The order of the low levels of two electrons on charges 1, 1/2, 1, 1 and 1 (trigonal bipyramid, R = 2 bohr)

Two electrons move in the continuum around fixed point charges: X(1) and X(2) are the poles of a trigonal bipyramid with every edge R, and X(3), X(4) and X(5) go round its equator, where R = 2. In atomic units Ĥ = h₁ + h₂ + 1/r₁₂, with h = −∇²/2 − 1/r_X(1) − (1/2)/r_X(2) − 1/r_X(3) − 1/r_X(4) − 1/r_X(5). Energies omit the Coulomb energy among the centres, 3·(1/2)/2 + 6·1/2 + (1/2)/3.266 ≈ 3.903. The point group is C3v, with X(1) at (0, 0, 1.45), X(2) at (0, 0, −1.81) and X(3) at (1.15, 0, −0.18) and the others placed by symmetry. Levels are numbered 1¹A₁, 2¹A₁, … in each sector. How much of their order can be proved?

Bounds are rounded outwards (lower ones down, upper ones up). Gaps come from the printed numbers.

The states of h below −0.49 are counted by the eigenvalues above 1 of its Birman–Schwinger kernel. Expanding that in 1425 Sturmians, with a bound on the rest, shows that eigenvalue number 30 is at most 0.941, so there are only 29: 10×a₁ + 9×e + a₂. Gaussian orbitals |i⟩ approximate those, and 2×a₁ + 2×e more allow for correlation. Bounds on their residuals prove h ≥ Σ eᵢ|i⟩⟨i| − 0.49(1 − P), where P projects on all 35. These are the main ones used below, with their radius about the centre of charge, their mean inverse distance from each kind of centre (which shows where they sit) and their e:

orbital | √⟨r²⟩ | ⟨1/r_X(1)⟩ | ⟨1/r_X(2)⟩ | ⟨1/r_X(3)⟩ | e
1a₁ | 1.37 | 0.69 | 0.52 | 0.77 | −2.5883
2a₁ | 1.89 | 0.97 | 0.55 | 0.54 | −1.8319
1e | 1.79 | 0.49 | 0.46 | 0.74 | −1.8091
3a₁ | 2.60 | 0.50 | 0.69 | 0.46 | −1.2605
4a₁ | 2.9 | 0.44 | 0.40 | 0.43 | −1.1465
2e | 2.8 | 0.42 | 0.34 | 0.45 | −1.0550
3e | 2.9 | 0.39 | 0.40 | 0.41 | −1.0206

Without repulsion a configuration has its bare energy, the sum of its e. A state with an electron outside P is only known to lie above −2.5883 − 0.49 = −3.0783, a ceiling on every bound from these orbitals. Bazley's projection restores part of the repulsion: by Cauchy–Schwarz, 1/r₁₂ is at least the operator that is (Q r₁₂ Q)⁻¹ on a set Q of configurations and 0 elsewhere, so that replacement lowers every level. Here Q holds all 1225 products, and the true Ĥ in the same space gives upper bounds (28 s). Each gap is relative to the level's distance below the one-electron ion at −2.588.

level | leading configuration (uncertified) | its bare energy | lower | upper | gap
1¹A₁ | (1a₁)² 96% | −2.5883 − 2.5883 = −5.1766 | −4.551 | −4.521 | 1.6%
1³A₁ | 1a₁ 2a₁ 98% | −2.5883 − 1.8319 = −4.4202 | −3.983 | −3.969 | 1.0%
1³E | 1a₁ 1e 98% | −2.5883 − 1.8091 = −4.3974 | −3.949 | −3.935 | 1.0%
2¹A₁ | 1a₁ 2a₁ 93% | −2.5883 − 1.8319 = −4.4202 | −3.839 | −3.795 | 3.6%
1¹E | 1a₁ 1e 92% | −2.5883 − 1.8091 = −4.3974 | −3.797 | −3.751 | 4.0%
2³A₁ | 1a₁ 3a₁ 89% | −2.5883 − 1.2605 = −3.8488 | −3.473 | −3.461 | 1.4%
3¹A₁ | 1a₁ 3a₁ 81% | −2.5883 − 1.2605 = −3.8488 | −3.448 | −3.429 | 2.3%
3³A₁ | 1a₁ 4a₁ 88% | −2.5883 − 1.1465 = −3.7348 | −3.373 | −3.359 | 1.8%
4¹A₁ | 1a₁ 4a₁ 82% | −2.5883 − 1.1465 = −3.7348 | −3.363 | −3.344 | 2.5%
2¹E | 1a₁ 2e 67% | −2.5883 − 1.0550 = −3.6433 | −3.301 | −3.291 | 1.4%
3¹E | 1a₁ 3e 60% | −2.5883 − 1.0206 = −3.6089 | −3.287 | −3.278 | 1.3%
2³E | 1a₁ 2e 93% | −2.5883 − 1.0550 = −3.6433 | −3.280 | −3.266 | 2.1%
3³E | 1a₁ 3e 93% | −2.5883 − 1.0206 = −3.6089 | −3.258 | −3.246 | 1.8%
4³E | 2a₁ 1e 98% | −1.8319 − 1.8091 = −3.6410 | −3.215 | −3.198 | 2.8%

The same calculation puts every other level at −3.190 or above, so exactly 4·1 + 3·2 + 3·3 + 4·6 = 43 states lie lower, counting each level's spin and spatial degeneracy. The proved order is 1¹A₁ < 1³A₁ < 1³E < {2¹A₁, 1¹E} < 2³A₁ < 3¹A₁ < {3³A₁, 4¹A₁} < 2¹E < {3¹E, 2³E} < 3³E < 4³E, with overlapping enclosures in braces. Repulsion puts 3³E below 4³E, although 1a₁ 3e starts 0.0321 above 2a₁ 1e.

Separate Temple–Lehmann bounds with correlated Gaussians narrow 1¹A₁ to [−4.5268638, −4.5268084], 1³A₁ to [−3.972010, −3.971813] and 1³E to [−3.937940, −3.937774].

Where one configuration makes up at least half of both a triplet and a singlet of the same symmetry, the best of these enclosures test Hund's rule. The means are those of the pure configuration in each spin:

configuration | levels | ⟨r₁₂⟩ | ⟨1/r₁₂⟩ | singlet − triplet | lower level
1a₁ 2a₁ | 1³A₁, 2¹A₁ | 2.44, 1.86 | 0.467, 0.697 | [0.132813, 0.177010] | triplet
1a₁ 1e | 1³E, 1¹E | 2.38, 1.80 | 0.478, 0.730 | [0.140774, 0.186940] | triplet
1a₁ 3a₁ | 2³A₁, 3¹A₁ | 2.78, 2.70 | 0.415, 0.501 | [0.013, 0.044] | triplet
1a₁ 4a₁ | 3³A₁, 4¹A₁ | 2.97, 2.90 | 0.392, 0.463 | [−0.004, 0.029] | undecided
1a₁ 2e | 2³E, 2¹E | 2.88, 2.84 | 0.405, 0.448 | [−0.035, −0.011] | singlet
1a₁ 3e | 3³E, 3¹E | 2.99, 2.95 | 0.390, 0.424 | [−0.041, −0.020] | singlet